Electrons at fillings 1/7, 2/7 and 4/9 of the lowest Landau level, above a metal gate

Spin-polarized electrons on the infinite plane are confined to the lowest Landau level, with ν particles per flux quantum. Lengths are in magnetic lengths ℓ, and energies in e²/ℓ. A metal plane at distance 8 gives each charge an opposite image. The pair potential is v(r) = 1/r − 1/√(r² + 256), with transform v̂(k) = 2π(1 − exp(−16k))/k. We bound ε, the least interaction energy per particle less the uniform mean field, in this projected model.

Bounds are rounded outwards: lower ones and their terms down, and upper ones (the trial states' energies) up. Gaps and percentages come from the printed numbers.

The guiding centres Rⱼ have a structure factor s = ⟨|Σⱼ exp(ik·Rⱼ)|²⟩/N ≥ 0, averaged over angles and without the mean density's peak. Write x = k² and [f] = ∫s f exp(−x/2) dx. A particle has on average aₘ = 2ν − 2(−1)ᵐ + [Lₘ] ≥ 0 partners of relative angular momentum m, with Laguerre's Lₘ(x). The statistics make aₘ = 0 for even m. With U = v̂/(4π), ε = ε₀ + [U]/2, where ε₀ = −½∫U exp(−x/2) dx = −0.59553, rounded down. Since s ≥ 0, any W ≤ U has [W] ≤ [U]. A certificate is a W whose moment the constraints bound from below. Interval arithmetic proves each inequality for all x > 0.

Those are the pair constraints. For three-fermion operators O, ⟨O†O + OO†⟩ ≥ 0 gives matrix conditions on the same unknowns. T2 is for a pair with odd m and a hole with angular momentum j about it, up to some m + j. Its diagonal is aₘ/4 + [ψ] ≥ 1, where ψ = 2(i!/(i + l)!) xˡ Lᵢ⁽ˡ⁾(x)² exp(−x/2), i = min(m, j) and l = |m − j|. T1 is for three particles, up to some total angular momentum, and starts with 3a₁ + a₃ ≥ 16 − 16/(3ν).

ν = 1/7.
W = 0.509L₀ + 0.119L₁ + 0.038L₂ + 0.013L₃ = 0.679 − 0.234x + 0.077x²/2 − 0.013x³/6 ≤ U

x | 0.5 | 1 | 1.5 | 2 | 4 | 7.3 | 10 | 15
U | 0.7071 | 0.5000 | 0.4082 | 0.3536 | 0.2500 | 0.1851 | 0.1581 | 0.1291
W | 0.5714 | 0.4813 | 0.4073 | 0.3477 | 0.2203 | 0.1796 | 0.0223 | −1.481

So [W] = 0.83 − 1.358ν + 0.119a₁ + 0.013a₃, and ε ≥ −0.59553 + 0.31800 = −0.27753.

ν = 2/7.
W = 0.4822L₀ + 0.0974L₁ + 0.0297L₂ + 0.0091L₃ + 0.0022L₄ + 0.0004L₅ = 0.621 − 0.1949x + 0.0742x²/2 − 0.0219x³/6 + 0.0042x⁴/24 − 0.0004x⁵/120 ≤ U

x | 0.5 | 1 | 2.2 | 4 | 7.8 | 10 | 15 | 20.1
U | 0.7071 | 0.5000 | 0.3371 | 0.2500 | 0.1790 | 0.1581 | 0.1291 | 0.1115
W | 0.5324 | 0.4597 | 0.3368 | 0.2428 | 0.1774 | 0.1487 | 0.0544 | −0.3197

So [W] = 0.8144 − 1.242ν + 0.0974a₁ + 0.0091a₃ + 0.0004a₅, and ε ≥ −0.59553 + 0.22977 = −0.36576.

ν = 4/9.
W = 0.444L₀ + 0.076L₁ + 0.019L₂ + 0.006L₃ = 0.545 − 0.132x + 0.037x²/2 − 0.006x³/6 ≤ U

x | 0.5 | 1 | 2 | 3 | 4 | 6 | 10 | 15
U | 0.7071 | 0.5000 | 0.3536 | 0.2887 | 0.2500 | 0.2041 | 0.1581 | 0.1291
W | 0.4835 | 0.4305 | 0.3470 | 0.2885 | 0.2490 | 0.2030 | 0.0750 | −0.6475

So [W] ≥ 0.30155 + 0.058a₁ + 0.006(3a₁ + a₃ − 4), and ε ≥ −0.59553 + 0.15077 = −0.44476.

Upper bounds come from Hartree–Fock states. Uniform occupation gives νε₀, and each density wave adds its direct energy less its exchange.

State | ν = 1/7 | ν = 2/7 | ν = 4/9
uniform occupation | −0.0850 | −0.1701 | −0.2646
stripes | −0.2130 (period 5.8) | −0.3062 (period 4.5) | −0.3804 (period 4.1)
triangular Wigner crystal | −0.2483 | −0.3375 | −0.3955
triangular crystal of 2-particle bubbles | −0.1486 | −0.2884 | −0.3810

Optimized lower bounds follow, first from the pair constraints up to a given m, and last with one group of them left out.

Constraints | ν = 1/7 | ν = 2/7 | ν = 4/9 | Time
s ≥ 0 alone | −0.5956 | −0.5956 | −0.5956 | –
m ≤ 1 | −0.3150 | −0.3821 | −0.4492 | 0.03 s
m ≤ 3 | −0.2763 | −0.3663 | −0.4478 | 0.04 s
m ≤ 5 | −0.2636 | −0.3653 | −0.4461 | 0.05 s
m ≤ 7 | −0.2589 | −0.3649 | −0.4461 | 0.06 s
m ≤ 11 | −0.2571 | −0.3646 | −0.4457 | 0.09 s
m ≤ 15 | −0.2570 | −0.3644 | −0.4457 | 0.09 s
m ≤ 19 | −0.2570 | −0.3644 | −0.4457 | 0.09 s
pairs and T1 to 15 | −0.2570 | −0.3644 | −0.4401 | 0.2 s
pairs and T2 to 4 | −0.2570 | −0.3644 | −0.4453 | 0.1 s
pairs and T2 to 10 | −0.2570 | −0.3603 | −0.4298 | 0.4 s
pairs and T1 to 15 and T2 to 16 | −0.2568 | −0.3580 | −0.4284 | 1.1 s
m ≤ 19 without the statistics' zeros | −0.2570 | −0.3650 | −0.4469 | –
m ≤ 19 without aₘ ≥ 0 | −0.3742 | −0.4111 | −0.4521 | –

With gaps relative to the best trial state's gain over uniform occupation:
At ν = 1/7, −0.2568 ≤ ε ≤ −0.2483 (5.2%); T1 and T2 close 2.3% of the gap that pairs leave.
At ν = 2/7, −0.3580 ≤ ε ≤ −0.3375 (12%); T1 and T2 close 24% of the gap that pairs leave.
At ν = 4/9, −0.4284 ≤ ε ≤ −0.3955 (25%); T1 and T2 close 34% of the gap that pairs leave.

The first amplitudes at the relaxations' optima are uncertified, and 0 means under 0.0005.

m | 1 | 3 | 5 | 7
pseudopotential Vₘ | 0.382 | 0.216 | 0.158 | 0.127
ν = 1/7: aₘ with pair constraints | 0 | 0 | 0 | 0
with T1 and T2 | 0 | 0 | 0 | 0
in the best trial state | 0 | 0.01 | 0.10 | 0.39
ν = 2/7: aₘ with pair constraints | 0 | 0 | 2.73 | 3.58
with T1 and T2 | 0 | 0.56 | 2.47 | 1.21
in the best trial state | 0.13 | 0.90 | 1.80 | 1.74
ν = 4/9: aₘ with pair constraints | 0 | 3.39 | 3.17 | 0
with T1 and T2 | 0.35 | 3.08 | 1.88 | 0.98
in the best trial state | 0.83 | 2.31 | 2.05 | 1.29